Pairing of 11 active protons in orbits of a spherical Nilsson potential: quasi-spin bounds

Above a frozen core, the model keeps five levels (0p3/2, 0p1/2, 0d5/2, 0d3/2, 1s1/2) at ε = 0, 1.5, 7.3, 9.7, 9.9 MeV, with room for 2, 1, 3, 2, 1 time-reversed pairs. Of the 11 protons, one in 0d3/2 stays unpaired (seniority 1), and its fixed energy 9.7 is left out. With p_j pairs in level j, and S₊ = Σ S_j₊ creating a pair in any state,
H = 3 p₂ + 14.6 p₃ + 19.4 p₄ + 19.8 p₅ − G S₊S₋, G = 6 MeV.
Bound the lowest energy E in this sector.

Bounds are rounded outwards (lower ones down, upper ones up), and the terms that go into them to the safe side. Gaps come from the printed numbers, unless stated otherwise.

Blocking leaves Ω = 2, 1, 3, 1, 1 places for 5 pairs. The levels are quasi-spins 1, 1/2, 3/2, 1/2, 1/2, with S_j₊S_j₋ = p_j(Ω_j − p_j + 1). The Fermi sea p = (2, 1, 2, 0, 0) gives E ≤ 32.2 − 6·(2·1 + 1·1 + 2·2) = −9.8. The total quasi-spin is ≤ 4, so its Casimir gives S₊S₋ ≤ 5·4 = 20 and E ≥ 32.2 − 6·20 = −87.8. The state φ that attains 20 fills each level to 5/8, and has energy (5/8)·86 − 120 ≤ −66.2.

Cauchy–Schwarz. Here the hole ordering S₊S₋ = S₋S₊ + 2 does better. With weights w = 0.21, 0.11, 0.36, 0.16, 0.16 of sum 1, S₋S₊ ≤ Σ S_j₋S_j₊/w_j, so H ≥ Σ f_j(p_j) − 12 with convex f_j:
f₁ = −(6/0.21)(p + 1)(2 − p), increments 0, 57.1
f₂ = 3 p − (6/0.11)(p + 1)(1 − p), increments 57.5
f₃ = 14.6 p − (6/0.36)(p + 1)(3 − p), increments −2.1, 31.3, 64.6
f₄ = 19.4 p − (6/0.16)(p + 1)(1 − p), increments 56.9
f₅ = 19.8 p − (6/0.16)(p + 1)(1 − p), increments 57.3
The 5 smallest increments end at 57.1 (next: 57.3) and give p = (2, 0, 2, 1, 0), so E ≥ 0 − 54.55 − 20.8 + 19.4 − 37.5 − 12 ≥ −105.5.

Schur complement. The state φ draws 5 of 8 places without replacement, so its energy variance is (5·3/7)·[1416.88/8 − (86/8)²] ≤ 131.89. Orthogonal to φ the quasi-spin is ≤ 3, so S₊S₋ ≤ 4·3 and H ≥ 32.2 − 6·12 = −39.8. The lower root of (−66.25 − E)(−39.8 − E) = 131.89 gives E ≥ −70.55.

Two-level pieces. Write H as a sum of four pieces, each with one step of the spectrum and a share of G, so that E is at least the sum of their minima. With q pairs above level k, a piece is tridiagonal in q, for two quasi-spins that Perron–Frobenius makes maximal.
k | piece | quasi-spins | q | lowest ≥
1 | 3 q − 0.78 S₊S₋ | 1, 3 | 3 to 5 | −4.873
2 | 11.6 q − 3.6 S₊S₋ | 3/2, 5/2 | 2 to 5 | −38.002
3 | 4.8 q − 1.5 S₊S₋ | 3, 1 | 0 to 2 | −24.813
4 | 0.4 q − 0.12 S₊S₋ | 7/2, 1/2 | 0 to 1 | −2.192
Piece 1 has diagonal (−1.92, 1.08, 7.2) and off-diagonal −0.78·(√24, √20). Shifted by 4.873, its pivots are 2.95, 1.01, 0.0056 > 0.
Piece 3 has diagonal (−15, −16.2, −11.4) and off-diagonal −1.5·(√20, √24). Shifted by 24.813, its pivots are 9.81, 4.03, 0.0043 > 0.
Piece 4 has diagonal (−1.8, −1.64) and off-diagonal −0.12·(√15). Shifted by 2.192, its pivots are 0.392, 0.00098 > 0.
Summing all four, E ≥ −69.88.

Barta. No off-diagonal element of H is positive, so E is at least the least local energy Hψ/ψ of any ψ > 0. With the amplitude Π x_j^p_j on each placement of the 5 pairs, Hψ/ψ = Σ 2ε_j p_j − G[5 + (Σ p_j/x_j)(Σ (Ω_j − p_j) x_j)]. For x = 1, 0.967, 0.761, 0.68, 0.676, the five lowest of the 19 fillings p and the highest are
(2, 1, 0, 1, 1): 42.2 − 6·(5 + 5.98401·2.283) ≥ −69.77
(2, 0, 1, 1, 1): 53.8 − 6·(5 + 6.264·2.489) ≥ −69.75
(2, 1, 1, 1, 0): 37 − 6·(5 + 5.8188·2.198) ≥ −69.74
(2, 1, 2, 0, 0): 32.2 − 6·(5 + 5.6623·2.117) ≥ −69.73
(0, 0, 3, 1, 1): 83 − 6·(5 + 6.8921·2.967) ≥ −69.70
(0, 1, 3, 0, 1): 66.6 − 6·(5 + 6.4556·2.68) ≥ −67.21
So E ≥ −69.77.

The projected BCS state (S₁₊ + 0.94 S₂₊ + 0.74 S₃₊ + 0.67 S₄₊ + 0.66 S₅₊)⁵|blocked⟩/5! has a squared norm of about 6.75, the t⁵ coefficient of (1 + t)² (1 + 0.8836 t) (1 + 0.5476 t)³ (1 + 0.4489 t) (1 + 0.4356 t). It has ⟨p⟩ ≈ 1.48, 0.711, 1.76, 0.530, 0.522 and, from unrounded values, Σ 2ε_j⟨p_j⟩ ≤ 48.464 and ⟨S₊S₋⟩ ≥ 19.56507, so E ≤ 48.464 − 6·19.56507 ≤ −68.926. Barta's least and greatest local energies Hψ/ψ for a converged ψ > 0 (19 components, 9 ms) give −68.929 ≤ E ≤ −68.928, with ⟨p⟩ ≈ 1.47, 0.711, 1.76, 0.528, 0.523. That upper bound is a gain of 59.128 MeV on the sea, of which this projected state misses 0.0034%.

The column G = 6 gives the gap from each lower bound above to −68.928, as a share of that gain. The other two use their own gains, and retuned, unrounded bounds.
method | G = 1.5 | G = 6 | G = 24 | time
Casimir | 177% | 32% | 7.2% | <1 ms
Cauchy–Schwarz | 154% | 62% | 49% | 20 ms
Schur | 115% | 2.7% | 0.030% | <1 ms
two-level pieces | 32% | 1.6% | 0.083% | 40 ms
Barta | 16% | 1.4% | 0.084% | 20 ms